Two-sided Dirac bounds for a quark with scalar confinement

In the continuum in three dimensions (ħ = c = 1, unit mass), the radial Dirac equations are G′ + κG/r = (1 + S + E − V)F and F′ − κF/r = (1 + S − E + V)G, with V = −0.6e^(−r)/r and S = 2r. The less singular solution is taken at r = 0. Bound the lowest level above −1 for κ = −1, κ = −2 and κ = 1. Errors are relative to E.

Bounds are rounded outwards (lower ones down, upper ones up). Errors come from the printed numbers.

Eliminating F shows that Q = ∫[(G′ + κG/r)²/(1 + S + E − V) + (1 + S − E + V)G²] dr vanishes on an eigenfunction. Its denominator is positive for E > −1, as V ≤ S. Completing the square with any guess y(r) for −F/G gives Q ≥ ∫(1 + y²)(L − E)G² dr, where L = V + ((1 + S)(1 − y²) + y′ − 2κy/r)/(1 + y²). So E ≥ inf L. Since Q falls as E rises, any G with Q < 0 at a trial energy puts a level below it (Talman's minimax). Averages are taken in G². From a simple start, and with coefficients from convex optimization, each step adds the term that does best and can be rounded and proved in interval arithmetic, with near ties going to the shorter formula. A few of the others, picked by rank, are compared with it, using unrounded and uncertified optima. The tables give L at a few radii, the lower bound's error, and the time to round and prove it. Errors are measured from the middle of a validated node count's interval.

Take κ = −1.
1. With y = 0.5, L = V + (0.75(1 + S) + 1/r)/1.25 ≥ 2.06, tightest at r ≈ 0.45.
2. Adding e^(−r) removes 98% of the error. That gain would be 97% as large with r e^(−0.5r) and 41% with r/(0.2 + r). With y = 0.703 − 0.3696e^(−r), y′ + 2y/r = 1.406/r + 0.3696(r − 2)e^(−r)/r and L ≥ 2.2664, tightest at r ≈ 0.55.
3. Adding r/(2 + r) removes 85% of the error. That gain would be 94% as large with r/(1 + r²) and 21% with r/√(0.04 + r²). With y = 0.48 − 0.1458e^(−r) + 0.4425r/(2 + r), y′ + 2y/r = 0.96/r + 0.1458(r − 2)e^(−r)/r + 0.885(3 + r)/(2 + r)² and L ≥ 2.27007, tightest at r ≈ 0.24 and 0.82.
4. Adding r/(4 + r²) removes 99% of the error. That gain would be 88% as large with e^(−2r) and 45% with r/(0.2 + r). With y = 0.4667 − 0.133366e^(−r) + 0.514603r/(2 + r) − 0.0737256r/(4 + r²), y′ + 2y/r = 0.9334/r + 0.133366(r − 2)e^(−r)/r + 1.029206(3 + r)/(2 + r)² − 0.0737256(12 + r²)/(4 + r²)² and L ≥ 2.2707093, tightest at r ≈ 0.31, 0.63 and 1.1.
A node count gives 2.2707163 < E < 2.2707164.
step | L(0.08) | L(0.27) | L(0.53) | L(0.86) | L(1) | error | time
1 | 3.77 | 2.19 | 2.08 | 2.27 | 2.38 | 9.3% | 20 ms
2 | 2.2681 | 2.2682 | 2.2665 | 2.2725 | 2.2805 | 0.19% | 0.1 s
3 | 2.27577 | 2.27011 | 2.27051 | 2.27015 | 2.27058 | 0.028% | 0.2 s
4 | 2.270820 | 2.2707100 | 2.2707099 | 2.2707109 | 2.2707100 | 0.00031% | 0.5 s
G = r e^(−2.7r) has ⟨V + S⟩ = −19441/460800 ≈ −0.04219 and ⟨2.7²/(3.299 + S − V)⟩ ≈ 1.34036, whose sum is below 1.299, so E ≤ 2.299 (1.2%). The Schrödinger equation gives about 3.488, rest mass included, which these bounds exclude even without the node count.

Take κ = −2.
1. With y = 0.4, L = V + (0.84(1 + S) + 1.6/r)/1.16 ≥ 3.26, tightest at r ≈ 0.78.
2. Adding r/(2 + r) removes 99% of the error. That gain would be 97% as large with r/√(4 + r²). With y = 0.1536 + 0.824r/(2 + r), y′ + 4y/r = 0.6144/r + 1.648(5 + 2r)/(2 + r)² and L ≥ 3.4513, tightest at r ≈ 0.88.
3. Adding 1/(0.5 + r) removes 96% of the error. That gain would be 99% as large with e^(−2r). With y = 0.139 + 0.8527r/(2 + r) + 0.0079/(0.5 + r), y′ + 4y/r = 0.556/r + 1.7054(5 + 2r)/(2 + r)² + 0.0316(2 + 3r)/(r(1 + 2r)²) and L ≥ 3.453725, tightest at r ≈ 0.46 and 1.1.
A node count gives 3.4538246 < E < 3.4538247.
step | L(0.3) | L(0.57) | L(0.87) | L(1.2) | L(2) | error | time
1 | 4.27 | 3.37 | 3.28 | 3.46 | 4.27 | 5.6% | 20 ms
2 | 3.4647 | 3.4543 | 3.4513 | 3.4535 | 3.4708 | 0.073% | 80 ms
3 | 3.454206 | 3.453766 | 3.453770 | 3.453740 | 3.45571 | 0.0029% | 0.4 s
G = r² e^(−2.8r) has ⟨V + S⟩ ≈ 1.35035 and ⟨2.8²/(4.521 + S − V)⟩ ≈ 1.17011, whose sum is below 2.521, so E ≤ 3.521 (1.9%). G = r² e^(−5.34√(r² + 2.25)) has ⟨V + S⟩ ≈ 1.378867 and ⟨(5.34r/√(2.25 + r²))²/(4.4581 + S − V)⟩ ≈ 1.079204, whose sum is below 2.4581, so E ≤ 3.4581 (0.12%).

Take κ = 1.
1. With y = −0.5, L = V + (0.75(1 + S) + 1/r)/1.25 ≥ 2.06, tightest at r ≈ 0.45.
2. Adding e^(−2r) removes 93% of the error. That gain would be 96% as large with r/(0.5 + r). With y = 0.31 − 2.18e^(−2r), y′ − 2y/r = −0.62/r + 4.36(1 + r)e^(−2r)/r and L ≥ 3.337, tightest at r ≈ 0.36 and 1.0.
3. Adding r/(0.2 + r) removes 69% of the error. That gain would be 80% as large with r/√(0.04 + r²). With y = −2 − 0.98e^(−2r) + 2.557r/(0.2 + r), y′ − 2y/r = 4/r + 1.96(1 + r)e^(−2r)/r − 12.785(1 + 10r)/(1 + 5r)² and L ≥ 3.399, tightest at r ≈ 0.29 and 0.91.
A node count gives 3.4268 < E < 3.4269.
step | L(0.1) | L(0.37) | L(0.71) | L(1.1) | L(2) | error | time
1 | 3.29 | 2.09 | 2.16 | 2.47 | 3.36 | 40% | 10 ms
2 | 4.541 | 3.341 | 3.377 | 3.346 | 4.102 | 2.6% | 0.1 s
3 | 3.509 | 3.406 | 3.412 | 3.418 | 3.949 | 0.81% | 0.2 s
G = r² e^(−3.1r) has ⟨V + S⟩ ≈ 1.10155 and ⟨(3/r − 3.1)²/(4.464 + S − V)⟩ ≈ 1.36137, whose sum is below 2.464, so E ≤ 3.464 (1.1%).

Without the node counts, the best bounds above put E(−2) − E(−1) between 1.154 and 1.188, and E(1) − E(−2) between −0.060 and 0.011, which leaves the sign of this spin–orbit splitting open.